Blume–Emery–Griffiths model on the Lieb lattice, with J₁, J₂, K₁ and D

The infinite Lieb lattice consists of the integer points (x, y) with no odd coordinate (type A) or one (type B), with metric R² = x² + y². Each site has a spin S = 0 or ±1, and H = Σ J SᵢSⱼ + Σ K Sᵢ²Sⱼ² + Σ D Sᵢ², counting each pair once, with couplings labelled by symmetry class.

class | R² | example | pairs per site
1 | 1 | (0,0) to (1,0), A–B | 4/3
2 | 2 | (1,0) to (0,1), B–B | 4/3

Bound the ground-state energy per site, E₀, for (J₁, J₂, K₁, D) = (3, 2, 2, 1), (4, 2, 2, 5), (−5, −1, 2, 1) and (3, −1, −1, 2).

With spatial averages Q = ⟨S²⟩, C = ⟨SᵢSⱼ⟩ and X = ⟨Sᵢ²Sⱼ²⟩, the energy per site is E = (4/3)J₁C₁ + (4/3)J₂C₂ + (4/3)K₁X₁ + (1/3)DQ_A + (2/3)DQ_B. An inequality that holds in every state of a small cluster can be averaged over all the cluster's symmetry images. That makes it a linear constraint on these moments in any configuration, periodic or not. Below, a, b, c, … are the values on a cluster's sites, in order, and brackets give the classes of their pairs. Each step adds a constraint that the last optimum violates, and minimizes E again. The steps were picked from a wider search, with the final certificate known.

For (3, 2, 2, 1), E = (1/3)Q_A + (2/3)Q_B + 4C₁ + (8/3)C₂ + (8/3)X₁. Term by term, E ≥ −20/3 at the moments (Q_A, Q_B, C₁, C₂, X₁) = (0, 0, −1, −1, 0).
On the pair a (0,0), b (1,0) [types AB; in class 1], ab + a²b² ≥ 0 in all 3² states, so L₁ = C₁ + X₁ ≥ 0. It was −1 at the last optimum; now linear programming gives E ≥ −4 at (0, 0, −1, −1, 1).
On the sites of L₁, b² − a²b² ≥ 0 in all 3² states, so L₂ = Q_B − X₁ ≥ 0. It was −1; now E ≥ −10/3 at (0, 1, −1, −1, 1).
On the sites of L₁, a² − a²b² ≥ 0 in all 3² states, so L₃ = Q_A − X₁ ≥ 0. It was −1; now E ≥ −3 at (1, 1, −1, −1, 1).
On the right triangle a (0,0), b (1,0), c (0,1) [types ABB; ab, ac in class 1; bc in 2], b² + c² + ab + ac + 2bc ≥ 0 in all 3³ states, so L₄ = Q_B + C₁ + C₂ ≥ 0. It was −1; now E ≥ −2 at (0, 1, 0, −1, 0).
The certificate is E + 2 = (4/3)L₁ + (8/3)L₄ + (1/3)Q_A + 2(1 − Q_B) + (4/3)X₁, in which no term is negative. From above, a search of periodic cells suggests S = −1 at (1,0); S = +1 at (0,1); otherwise S = 0, with periods (2,0), (0,2) (3-site cell). Per cell SᵢSⱼ sums to 0 over 4 and −4 over 4 pairs, which matches the optimum, so E₀ = −2.
Relative to the ordering energy (a uniformly random configuration’s energy minus this one’s), 50/27 + 2 = 104/27, the gap went 121%, 52%, 35%, 26%, 0, and dropping one constraint reopens it to 35% (L₁) or 26% (L₄). For general couplings the multipliers are (4J₁ − 4J₂)/3 on L₁, 4J₂/3 on L₄, D/3 on Q_A, (4J₂ − 2D)/3 on (1 − Q_B) and (4J₂ + 4K₁ − 4J₁)/3 on X₁. Varying J₂ alone, the proof holds for 1 ≤ J₂ ≤ 3.

For (4, 2, 2, 5), E = (5/3)Q_A + (10/3)Q_B + (16/3)C₁ + (8/3)C₂ + (8/3)X₁. With L₁ to L₄, E ≥ 0 at (0, 0, 0, 0, 0).
The certificate is E = (8/3)L₁ + (8/3)L₄ + (5/3)Q_A + (2/3)Q_B. Take S = 0 everywhere. Per cell SᵢSⱼ sums to 0 over 4 and 0 over 4 pairs, which matches the optimum, so E₀ = 0.
Relative to the ordering energy, 122/27, dropping one constraint reopens the gap to 59% (L₁) or 59% (L₄). For general couplings the multipliers are (4J₁ − 4J₂)/3 on L₁, (4J₁ − 4J₂ − 4K₁)/3 on L₂, 4J₂/3 on L₄, D/3 on Q_A and (4K₁ + 2D − 4J₁)/3 on Q_B. Varying J₂ alone, the proof holds for 0 ≤ J₂ ≤ 2.

For (−5, −1, 2, 1), E = (1/3)Q_A + (2/3)Q_B − (20/3)C₁ − (4/3)C₂ + (8/3)X₁. With L₁ to L₄, E ≥ −8 at (0, 0, 1, 1, 0).
On (1,0), (0,1) [types BB; in class 2], the integer N = a−b has ⟨N⟩ = 0 and ⟨N²⟩ = 2Q_B − 2C₂, so N(N−1) ≥ 0 gives L₅ = Q_B − C₂ ≥ 0. It was −1; now E ≥ −22/3 at (0, 1, 1, 1, 0).
On the sites of L₁, −ab + a²b² ≥ 0 in all 3² states, so L₆ = −C₁ + X₁ ≥ 0. It was −1; now E ≥ −13/3 at (1, 1, 1, 1, 1).
The certificate is E + 13/3 = (1/3)L₃ + (2/3)L₅ + 3L₆ + (11/3)(1 − C₁) + (2/3)(1 − C₂). Take S = +1 everywhere. Per cell SᵢSⱼ sums to 4 over 4 and 4 over 4 pairs, which matches the optimum, so E₀ = −13/3.
Relative to the ordering energy, 50/27 + 13/3 = 167/27, the gap went 59%, 49%, 0, and dropping one constraint reopens it to 5.4% (L₃) or 49% (L₆). Dropping just L₅ costs nothing. As Q_A = 1 + L₃ + L₆ − (1 − C₁), and Q_A ≤ 1 always, any configuration within ε of E₀ has 1 − (3/11)ε ≤ Q_A ≤ 1.

For (3, −1, −1, 2), E = (2/3)Q_A + (4/3)Q_B + 4C₁ − (4/3)C₂ − (4/3)X₁. With L₁ to L₆, E ≥ −14/3 at (1, 1, −1, 1, 1).
The certificate is E + 14/3 = (2/3)L₁ + (4/3)L₂ + (2/3)L₃ + (10/3)(1 + C₁) + (4/3)(1 − C₂). Take S = +1 on type A and S = −1 on type B. Per cell SᵢSⱼ sums to −4 over 4 and 4 over 4 pairs, which matches the optimum, so E₀ = −14/3.
Relative to the ordering energy, 20/27 + 14/3 = 146/27, dropping one constraint reopens the gap to 12% (L₃). Dropping just L₁ or L₂ costs nothing. For general couplings the multipliers are (4K₁ + 3D)/3 on L₁, 2D/3 on L₂, D/3 on L₃, (4J₁ − 4K₁ − 3D)/3 on (1 + C₁) and −4J₂/3 on (1 − C₂). Varying K₁ alone, the proof holds for −3/2 ≤ K₁ ≤ 3/2.

The searches whose results were kept took 0.02 s, with candidate clusters and inequalities already listed.